A two-electron ZnO quantum dot in a magnetic field

Two electrons move in a continuous plane with ħω₀ = 3 meV of parabolic confinement and a perpendicular field of 20 T. ZnO is modelled by one band with m* = 0.3, dielectric constant 8.5 and |g*| = 2, taking 1 hartree = 27211.4 meV and μ_B = 0.057884 meV/T as exact. Is the ground state a singlet or a triplet?

Bounds on ε, on energies and on the fields at which levels change order are rounded outwards (lower ones down, upper ones up). Percentages come from the printed bounds.

In meV, ½ħω_c = 0.057884 × 20/0.3 = 3.858933, ħω = √(3² + 3.858933²) = 4.887879, and the effective hartree is 27211.4 × 0.3/8.5² = 112.9885. So the relative motion is p² + r²/4 + λ/r with λ = √(112.9885/4.887879) = 4.807916. If λ/r raises its lowest level of angular momentum m by ε, the energy is 4.887879(2 + m + ε) − 3.858933m, less 2 × 0.057884 × 20 = 2.31536 for the triplets of odd m. Only m ≥ 0 can win.

In the free state, Bazley gives ε ≥ min(λ/⟨r⟩, 2), and first order ε ≤ λ⟨r⟩/(2m + 1). The tangent 1/r ≥ 3/2a − r²/2a³ leaves an oscillator.
m | ⟨r⟩ | Bazley | a | tangent | first order
0 | √(π/2) | 2.000 | 2.3 | 3.1356 + 1(√0.2097 − 1), so 2.593 | 6.026
1 | (3/2)√(π/2) | 2.000 | 2.5 | 2.8847 + 2(√0.3846 − 1), so 2.125 | 3.013
2 | (15/8)√(π/2) | 2.000 | 2.8 | 2.5757 + 3(√0.5620 − 1), so 1.824 | 2.260
3 | (35/16)√(π/2) | 1.753 | 3.1 | 2.3264 + 4(√0.6772 − 1), so 1.618 | 1.884
4 | (315/128)√(π/2) | 1.558 | 3.4 | 2.1211 + 5(√0.7553 − 1), so 1.466 | 1.648

Now let f be that state times n powers of r. Rayleigh–Ritz gives upper bounds, and the inner projection λ/r ≥ λ|g⟩⟨g|r|g⟩⁻¹⟨g|, on the functions g = (free Hamiltonian − energy)f, gives lower ones.
m | at λ = 0 | simple bounds | n = 8
0 | 9.776 | [22.450, 39.231] | [25.62148, 25.62149]
1 | 8.489 | [18.876, 23.217] | [20.62040, 20.62041]
2 | 11.834 | [21.609, 22.881] | [21.83304, 21.83305]
3 | 10.547 | [19.115, 19.757] | [19.19601, 19.19602]
4 | 13.892 | [21.506, 21.947] | [21.60297, 21.60298]
The tangent at a = 3.7 puts m = 5 above 19.202 even with the Zeeman term, and rises by about 0.54 for each further m. So the ground state is the m = 3 triplet, with the m = 4 singlet 2.40695 to 2.40697 meV higher. Of the listed m, the simple bounds would leave m = 1 and 3 open.

The first five m have these energies at other fields, where a higher m may lie lower.
B (T) | ħω | λ | m = 0 | m = 1 | m = 2 | m = 3 | m = 4
0 | √(9 + 0²) = 3.000 | 6.137 | [17.532, 17.533] | [18.141, 18.142] | [19.654, 19.655] | [21.672, 21.673] | [23.974, 23.975]
5 | √(9 + 0.9647²) = 3.151 | 5.988 | [18.211, 18.212] | [17.318, 17.319] | [18.540, 18.541] | [19.133, 19.134] | [21.179, 21.180]
10 | √(9 + 1.929²) = 3.567 | 5.628 | [20.043, 20.044] | [17.725, 17.726] | [18.827, 18.828] | [18.206, 18.207] | [20.225, 20.226]
30 | √(9 + 5.7884²) = 6.5196 | 4.163 | [32.136, 32.137] | [24.600, 24.601] | [26.187, 26.188] | [21.826, 21.827] | [24.919, 24.920]
40 | √(9 + 7.71787²) = 8.28043 | 3.694 | [38.844, 38.845] | [28.869, 28.870] | [30.972, 30.973] | [25.027, 25.028] | [28.944, 28.945]
60 | √(9 + 11.58²) = 11.96 | 3.074 | [52.132, 52.133] | [37.476, 37.477] | [40.845, 40.846] | [31.937, 31.938] | [37.693, 37.694]

These selected pairs of levels provably change order:
m | n | between (T) | width/upper end | time
0 and 1 | 2 | not resolved | – | –
0 and 1 | 3 | 1.73 and 2.04 | 15% | 0.30 s
0 and 1 | 4 | 1.9918 and 1.9960 | 0.21% | 0.25 s
0 and 1 | 6 | 1.99409 and 1.99410 | 0.00050% | 0.16 s
1 and 3 | 8 | 12.15139 and 12.15140 | 8.2×10⁻⁵% | 0.26 s